Casimir bounds for Cr₈ as an 8-site fragment of the face-centred cubic lattice

All 8 sites are Cr³⁺ (s = 3/2). H = Σ J Sᵢ·Sⱼ over 14 bonds (model values, cm⁻¹):
J = 16 on 1–3, 1–4, 2–3, 2–5, 2–6, 3–4, 3–5, 3–6, 5–6, 5–7, 5–8, 6–7, 6–8, 7–8
Bound E₀, the lowest of its 65,536 energies, by splitting H into solvable pieces.

Bounds are rounded outwards (lower ones down, upper ones up). Gaps, the slack and its shares come from the printed numbers.

If H is a sum of pieces, E₀ is at least the sum of their lowest eigenvalues. S(A) sums the spins on the sites A, so S(A)² = Σ s(s+1) + 2Σ Sᵢ·Sⱼ. Two such spins of sizes a and b, coupled to c (written a ⊗ b → c), have S(A)·S(B) = [c(c+1) − a(a+1) − b(b+1)]/2. Images are under the 8 symmetries generated by (7 8), (5 6) and (1 4).

Minimizing each bond, E₀ ≥ −14×16×(3/2)×(3/2 + 1) = −840. That would need S₃·S(1,2,4,5,6) = −5×3.75 = −18.75, below its minimum −12.75.

A star is a site with some of its neighbours. A linear program shares the couplings among stars:
  8 S₃·S(1,2,4,5,6) ≥ −8×(3/2)×(15/2 + 1) = −102
  8 S₅·S(2,3,6,7,8) ≥ −8×(3/2)×(15/2 + 1) = −102; likewise S₆·S(2,3,5,7,8)
  8 S₂·S(3,5,6) ≥ −8×(3/2)×(9/2 + 1) = −66
  8 S₇·S(5,6,8) ≥ −8×(3/2)×(9/2 + 1) = −66; likewise S₈·S(5,6,7)
  8 S₁·S(3,4) ≥ −8×(3/2)×(3 + 1) = −48; likewise S₄·S(1,3)
Pairs in several pieces get their full J: 2×8 = 16 on 1–3, 1–4, 2–3, 2–5, 3–5, 5–6, 5–7, 7–8 (and pairs equivalent by symmetry). So E₀ ≥ −102 − 2×102 − 66 − 2×66 − 2×48 = −600. No weights do better: ⟨Sᵢ·Sⱼ⟩ = −2.25 on 1–3, 2–5, 2–6, 3–4, 3–5, 3–6, 5–7, 5–8, 6–7, 6–8; −3.75 on 1–4, 2–3, 5–6, 7–8 obeys all such inequalities at this energy. But it makes S(2,3,5,6)² = 15 + 2×(−2×3.75 − 4×2.25) = −18, below its minimum 0.

Adding triangles and tetrahedra:
  8 S(2,3,5,6)² ≥ 0
  8 S(5,6,7,8)² ≥ 0
  8 S(1,3,4)² ≥ 8×(1/2)×(3/2) = 6
  −16 S₅·S₆ ≥ −16×(3/2)×(3/2) = −36
Pairs in several pieces get their full J: 2×16 − 16 = 16 on 5–6. Subtract the squares' s(s+1) terms, 88×3.75 = 330. So E₀ ≥ 6 − 36 − 330 = −360. Bicliques such as S(5,6)·S(2,3,7,8) gain nothing.

S(A)², S(B)² and S(A)·S(B) commute, so mixed pieces are solvable too, bonded or not:
  16 S(5,6)·S(2,3,7,8) + 8 S(5,6)² + 4.575 S(2,3,7,8)² is least at 3 ⊗ 5 → 2: 16×(−18) + 8×12 + 4.575×30 = −54.75
  −9.15 S(2,3)·S(7,8) + 3.425 S(2,3)² + 3.425 S(7,8)² is least at 3 ⊗ 3 → 6: −9.15×9 + 3.425×12 + 3.425×12 = −0.15
  8 S(1,3,4)² ≥ 8×(1/2)×(3/2) = 6
Pairs in several pieces get their full J: 9.15 + 6.85 = 16 on 2–3, 7–8; 9.15 − 9.15 = 0 on 2–7, 3–7. Subtract the squares' s(s+1) terms, 72×3.75 = 270. So E₀ ≥ −54.75 − 0.15 + 6 − 270 = −318.9.

Any state's mean energy bounds E₀ from above. A collinear state with 4, 5, 6 down frustrates 1–3, 2–3, 5–6, 7–8 and gives −10×36 + 4×36 = −216. In a coupled state Sᵢ acts as gᵢS(A) (projection theorem), with g = 1 at first. Joining A to B adds the energy K times the product S(A)·S(B), where K = Σ J gᵢgⱼ over the bonds between them:
  Align S(2,8) to 3: g = 1/2.
  Align S(3,7) to 3: g = 1/2.
  Align S(5,6) to 3: g = 1/2, inner bonds 16×2.25 = 36.
  S₁ with S₄, 3/2 ⊗ 3/2 → 1: product (2 − 3.75 − 3.75)/2 = −2.75, K = 16, energy −44; g scales by 1/2 and 1/2.
  S(1,4) with S(3,7), 1 ⊗ 3 → 2: product (6 − 2 − 12)/2 = −4, K = 2×16×(1/2)×(1/2) = 8, energy −32; g scales by (2 − 4)/6 = −1/3 and 4/3.
  S(1,3,4,7) with S(2,8), 2 ⊗ 3 → 5: product (30 − 6 − 12)/2 = 6, K = 2×16×(1/2)×(2/3) = 32/3, energy 64; g scales by (6 + 6)/30 = 2/5 and 3/5.
  S(1,2,3,4,7,8) with S(5,6), 5 ⊗ 3 → 2: product (6 − 30 − 12)/2 = −18, K = 4×16×(3/10)×(1/2) + 4×16×(4/15)×(1/2) = 272/15, energy −326.4.
So E₀ ≤ 36 − 44 − 32 + 64 − 326.4 = −302.4, with S = 2.

method | certified E₀ | relative gap to −308.22
14 bonds | ≥ −840.00 | 173%
+ 92 stars | ≥ −600.00 | 95%
+ 11 triangles and tetrahedra | ≥ −360.00 | 17%
+ 15 bicliques | ≥ −360.00 | 17%
3 pieces as above | ≥ −318.90 | 3.5%
best mixed pieces found (<0.1 s) | ≥ −318.86 | 3.5%
SDP, ⟨O†O⟩ ≥ 0 for O linear in the spins (13 moments, <0.1 s) | ≥ −390.01 | 27%
SDP, O quadratic (137 moments, <0.1 s) | ≥ −314.61 | 2.1%
collinear | ≤ −216.00 | 30%
coupled | ≤ −302.40 | 1.9%
matrix-product state (8 multiplets kept, S = 1, 0.8 s) | ≤ −308.22 | 0

Uncertified ⟨Sᵢ·Sⱼ⟩, averaged over images, in the matrix-product state (coupled state in brackets): −1.17 (−1.00) on 1–3, −2.75 (−2.75) on 1–4, 1.46 (2.00) on 2–3, −2.59 (−2.70) on 2–5, −2.26 (−2.40) on 3–5, 2.25 (2.25) on 5–6, −1.85 (−2.55) on 5–7, −0.75 (2.00) on 7–8. The last split's slack, −308.22 + 318.9 = 10.68, divides among its pieces by how far their means in that state (from unrounded correlations) exceed their minima:
piece | mean | minimum | share with images
−9.15 S(2,3)·S(7,8) + 3.425 S(2,3)² + 3.425 S(7,8)² | 6.8 | −0.15 | 65%
8 S(1,3,4)² | 8.4 | 6 | 22%
16 S(5,6)·S(2,3,7,8) + 8 S(5,6)² + 4.575 S(2,3,7,8)² | −53.45 | −54.75 | 12%
Rounding makes the shares total 99%.